A quantum dot of 21 unit cubes in three layers

Layer 1:
A B ·
C D ·
E F ·

Layer 2:
G H ·
I J K
L M N

Layer 3:
· O ·
P Q R
S T U

Layers are stacked along z, with x to the right and y up the page. Bound the lowest eigenvalue λ of the continuum −∇² in the union of A to U, with ψ = 0 on its surface. Then bound the probabilities of some well-occupied cubes.

Bounds, including those on probabilities, are rounded outwards (lower ones down, upper ones up). Gaps and the probabilities' ranges come from the printed bounds.

Enlarging the dot lowers λ, so the enclosing 3×3×3 box gives λ ≥ π²(1/9 + 1/9 + 1/9) ≥ 3.289. The ball of the same volume 21, with a radius just under 1.7115, lies lower too (Faber–Krahn), so λ ≥ π²/1.7115² ≥ 3.369. Along a wall-to-wall chord of length ℓ, the kinetic energy is at least π²/ℓ² per unit probability. Summed over the axis-parallel chords through a point, 1/ℓ² is 1/9 + 1/9 + 1/9 = 1/3 in I, J, L, M, Q and T; 1/9 + 1/9 + 1/4 = 17/36 in B, C, D, E, F, H, P and S; 1/9 + 1/4 + 1/4 = 11/18 in A, G, K, N, R and U; 1/9 + 1/9 + 1 = 11/9 in O. So λ ≥ π²/3 ≥ 3.289.

A plane section, which costs at least its own lowest level (certified separately), can replace two of the chords. Each cube then pays for its section and for the chord normal to it.

normal | sections and their lower bounds | a cheapest cube | λ ≥
x | BDFHJMOQT 2.19; ACEGILPS 2.72; KNRU 4.93 | J: 2.19 + π²/9 | 3.28
y | CDIJKPQR, EFLMNSTU 2.72; ABGHO 4.69 | C: 2.72 + π²/9 | 3.81
z | GHIJKLMN 2.72; OPQRSTU 3.26; ABCDEF 3.56 | H: 2.72 + π²/9 | 3.81

The inscribed 2×3×2 box ABCDEFGHIJLM gives λ ≤ 11π²/18 ≤ 6.032. A better trial state mixes the normalized ground states of four boxes, each extended by zero: u₁ on ABCDEFGHIJLM (2×3×2, level 6.032), u₂ on CDEFIJLMPQST (2×2×3, level 6.032), u₃ on IJKLMNPQRSTU (3×2×2, level 6.032) and u₄ on BDFHJMOQT (1×3×3, level 12.07). Where they overlap, (∫uᵢuⱼ, ∫∇uᵢ·∇uⱼ) is (0.656, 3.06) for u₁u₂ and u₂u₃; (0.208, −0.0572) for u₁u₃; (0.486, 2.27) for u₁u₄ and u₂u₄; (0.470, 1.55) for u₃u₄. These are rounded to the safe side, and ψ = 10u₁ + 2u₂ + 10u₃ + u₄ has ∫ψ² ≥ 320.144 and ∫|∇ψ|² ≤ 1561.438, so λ ≤ 4.878.

Hersch's method gives each shared face its own number p, and adds p∫ψ² over that face to the energy on one side and −p∫ψ² on the other, which changes nothing in total. Each cube then separates into intervals with these Robin coefficients at their ends (∞ at walls), and λ is at least the lowest cube's level. The table gives each interval's two coefficients and its ground state, with rounded constants and coordinates measured within the cube, and adds up the exact levels, each rounded down.

cube | x ends: ground state | y | z | level ≥
A | (∞, −0.1): sin(1.50x) | (−0.7, ∞): sin(0.921(1−y)) | (∞, −0.6): sin(1.05z) | 2.26 + 0.84 + 1.10 = 4.20
B | (0.1, ∞): sin(1.63(1−x)) | (−0.8, ∞): sin(0.759(1−y)) | (∞, −0.6): sin(1.05z) | 2.66 + 0.57 + 1.10 = 4.33
C | (∞, −0.3): sin(1.35x) | (0.4, 0.7): cos(0.995y − 0.38) | (∞, −0.5): sin(1.17z) | 1.82 + 0.99 + 1.35 = 4.16
D | (0.3, ∞): sin(1.74(1−x)) | (0.5, 0.8): cos(1.08y − 0.44) | (∞, −1): z | 3.03 + 1.15 = 4.18
E | (∞, −0.4): sin(1.26x) | (∞, −0.4): sin(1.26y) | (∞, −0.6): sin(1.05z) | 1.59 + 1.59 + 1.10 = 4.28
F | (0.4, ∞): sin(1.79(1−x)) | (∞, −0.5): sin(1.17y) | (∞, −1.1): sinh(0.553z) | 3.20 + 1.35 − 0.31 = 4.24
G | (∞, −0.6): sin(1.05x) | (−1.1, ∞): sinh(0.553(1−y)) | (0.6, ∞): sin(1.88(1−z)) | 1.10 − 0.31 + 3.53 = 4.32
H | (0.6, ∞): sin(1.88(1−x)) | (−1.3, ∞): sinh(0.978(1−y)) | (0.6, 1.4): cos(1.27z − 0.44) | 3.53 − 0.96 + 1.62 = 4.19
I | (∞, −0.4): sin(1.26x) | (0.5, 1.1): cos(1.16y − 0.41) | (0.5, 1): cos(1.14z − 0.41) | 1.59 + 1.35 + 1.29 = 4.23
J | (0.4, 1.7): cos(1.25x − 0.31) | (0.3, 1.3): cos(1.12y − 0.26) | (1, 0.6): cos(1.18z − 0.70) | 1.55 + 1.25 + 1.38 = 4.18
K | (−1.7, ∞): sinh(1.55(1−x)) | (0.5, ∞): sin(1.84(1−y)) | (∞, 0.5): sin(1.84z) | −2.42 + 3.37 + 3.37 = 4.32
L | (∞, −0.3): sin(1.35x) | (∞, −0.5): sin(1.17y) | (0.6, 0.5): cos(1.00z − 0.54) | 1.82 + 1.35 + 1.00 = 4.17
M | (0.3, 1.1): cos(1.07x − 0.27) | (∞, −0.3): sin(1.35y) | (1.1, 0.4): cos(1.12z − 0.78) | 1.14 + 1.82 + 1.25 = 4.21
N | (−1.1, ∞): sinh(0.553(1−x)) | (∞, −0.5): sin(1.17y) | (∞, 0.4): sin(1.79z) | −0.31 + 1.35 + 3.20 = 4.24
O | (∞, ∞): sin(πx) | (−2.1, ∞): sinh(2.03(1−y)) | (−1.4, ∞): sinh(1.14(1−z)) | 9.86 − 4.12 − 1.31 = 4.43
P | (∞, −0.7): sin(0.921x) | (0.5, ∞): sin(1.84(1−y)) | (−1, ∞): (1−z) | 0.84 + 3.37 = 4.21
Q | (0.7, 1.1): cos(1.24x − 0.51) | (0.3, 2.1): sin(1.26(1−y) + 0.54) | (−0.6, ∞): sin(1.05(1−z)) | 1.53 + 1.59 + 1.10 = 4.22
R | (−1.1, ∞): sinh(0.553(1−x)) | (0.4, ∞): sin(1.79(1−y)) | (−0.5, ∞): sin(1.17(1−z)) | −0.31 + 3.20 + 1.35 = 4.24
S | (∞, −0.4): sin(1.26x) | (∞, −0.5): sin(1.17y) | (−0.5, ∞): sin(1.17(1−z)) | 1.59 + 1.35 + 1.35 = 4.29
T | (0.4, 0.6): cos(0.956x − 0.40) | (∞, −0.3): sin(1.35y) | (−0.4, ∞): sin(1.26(1−z)) | 0.91 + 1.82 + 1.59 = 4.32
U | (−0.6, ∞): sin(1.05(1−x)) | (∞, −0.4): sin(1.26y) | (−0.4, ∞): sin(1.26(1−z)) | 1.10 + 1.59 + 1.59 = 4.28

Hence λ ≥ 4.16, set by C, which beats the planes' 3.81. Subdividing tightens this. Each row below uses the optimal p on its grid for the lower bound, and Rayleigh–Ritz with piecewise triquadratic functions for the upper one. Graded parts grow as 1:3:5 from both ends.

parts per side | numbers p | functions | lower | upper | gap/upper | time
1 | 38 | 85 | 4.23 | 4.55 | 7.0% | 10 ms
2 equal | 404 | 979 | 4.33 | 4.51 | 4.0% | 70 ms
4 equal | 3632 | 9223 | 4.407 | 4.488 | 1.8% | 1.2 s
4 graded | 3632 | 9223 | 4.425 | 4.483 | 1.3% | 1.2 s
6 graded | 12708 | 32795 | 4.450 | 4.480 | 0.67% | 16 s

Add a potential ±v where the ground state has probability P. As a trial state it gives λ(±v) ≤ λ ± vP, so with λ ≤ 4.480, Hersch's lower bounds on λ(+v) and λ(−v) confine P.

place | v | λ(+v) ≥ | λ(−v) ≥ | proved range of P | best trial state
J | 2 | 4.847 | 3.901 | 18.3% to 29.0% | 23.2%
I | 2 | 4.641 | 4.137 | 8.0% to 17.2% | 12.5%
M | 2 | 4.629 | 4.150 | 7.4% to 16.5% | 11.9%